Relaxation rate of a birth–death process with division

A count n = 0, 1, 2, … rises by one at rate b(n) = 8 + 3n (inflow + division) and falls by one at rate d(n) = n(n − 1) + 6n/(n² + 4) (pairwise competition + substrate-inhibited removal). Bound the generator's gap Δ, with no cut-off on n.

Bounds are rounded outwards (lower ones down, upper ones up), and the constant B in Hardy's inequality is rounded up. Percentages come from the printed bounds.

For any observable f, the differences f(n+1) − f(n) decay under a tridiagonal matrix whose row n is −d(n), a(n) = b(n) + d(n+1), −b(n+1). Constants drop out, so its lowest level is Δ. A positive trial vector with successive ratios v(n) gives Chen's Barta-type bound Δ ≥ inf κ(n), κ = a(n) − d(n)/v(n−1) − b(n+1)v(n).
With v = 1, κ = (2n⁵ + n⁴ + 12n³ − 17n² + 10n − 36)/[(n² + 2n + 5)(n² + 4)], and runs −1.8, −0.7, 23/26, 183/65, 4.83, 6.87, …. Its least value is at n = 0, and gives no bound.

From π(n+1)/π(n) = b(n)/d(n+1), the equilibrium π runs 0.0041, 0.027, 0.085, 0.162, 0.208, 0.198, 0.148, 0.090, 0.046, 0.020, 0.0078, 0.0027, …, with median 5. Hardy's inequality gives Δ ≥ 1/(4B), where B is the largest product of a tail's probability and the resistance Σ1/(πb) between it and the median. From the unrounded π, the largest on each side are 0.278 × 0.603 for n ≤ 3 and 0.167 × 0.480 for n ≥ 7. So Δ ≥ 1/(4 × 0.168) ≥ 1.48.

To force κ ≥ x, take p(n) = b(n+1)v(n) from the pivots p(n) = a(n) − x − b(n)d(n)/p(n−1):
n | b | d | a | p at x = 4.5, rounded down | at 4.6, up
0 | 8 | 0 | 9.2 | 4.7 | 4.6
1 | 11 | 1.2 | 14.5 | 7.191 | 7.031
2 | 14 | 3.5 | 278/13 | 10.07 | 9.816
3 | 17 | 96/13 | 30.2 | 13.23 | 12.82
4 | 20 | 13.2 | 1190/29 | 16.57 | 15.85
5 | 23 | 610/29 | 53.9 | 20.2 | 18.78
6 | 26 | 30.9 | 3646/53 | 24.52 | 21.42
7 | 29 | 2268/53 | 1457/17 | 30.59 | 23.18
8 | 32 | 964/17 | 8894/85 | 40.81 | 21.76
9 | 35 | 6174/85 | 3265/26 | – | 4.147
10 | 38 | 2355/26 | 148.528 | – | −686
As p(8) ≥ b(9), continue with v = 1. Then κ(9 + j) − 4.5 ≥ (4j⁵ + 173j⁴ + 2994j³ + 25805j² + 110144j + 184608)/[2(j² + 20j + 104)(j² + 18j + 85)] ≥ 0, so Δ ≥ 4.5. The pivot −686 shows that a finite block has a level at or below 4.6, so Δ ≤ 4.6.

The same two tests, with x optimized:
pivots kept | tail v | Δ ≥ | Δ ≤ | width over the best upper bound | seconds
2 | 1 | none | 7.36 | – | 0.2
4 | 1 | 1.84 | 5.85 | 88% | 0.2
6 | 1 | 3.85 | 5.10 | 27% | 0.2
9 | 1 | 4.543 | 4.638 | 2.1% | 0.2
11 | 1 | 4.5722 | 4.5829 | 0.23% | 0.2
13 | 1 | 4.57461 | 4.57544 | 0.018% | 0.2
15 | 1 | 4.57476 | 4.57482 | 0.0013% | 0.2

So 4.57476 ≤ Δ ≤ 4.57482, a width of 0.0013% of the upper bound. Hardy reaches 32% of that bound. The test function n has ⟨b⟩/Var n ≈ 22.1/3.66, about 1.32 times that bound (uncertified).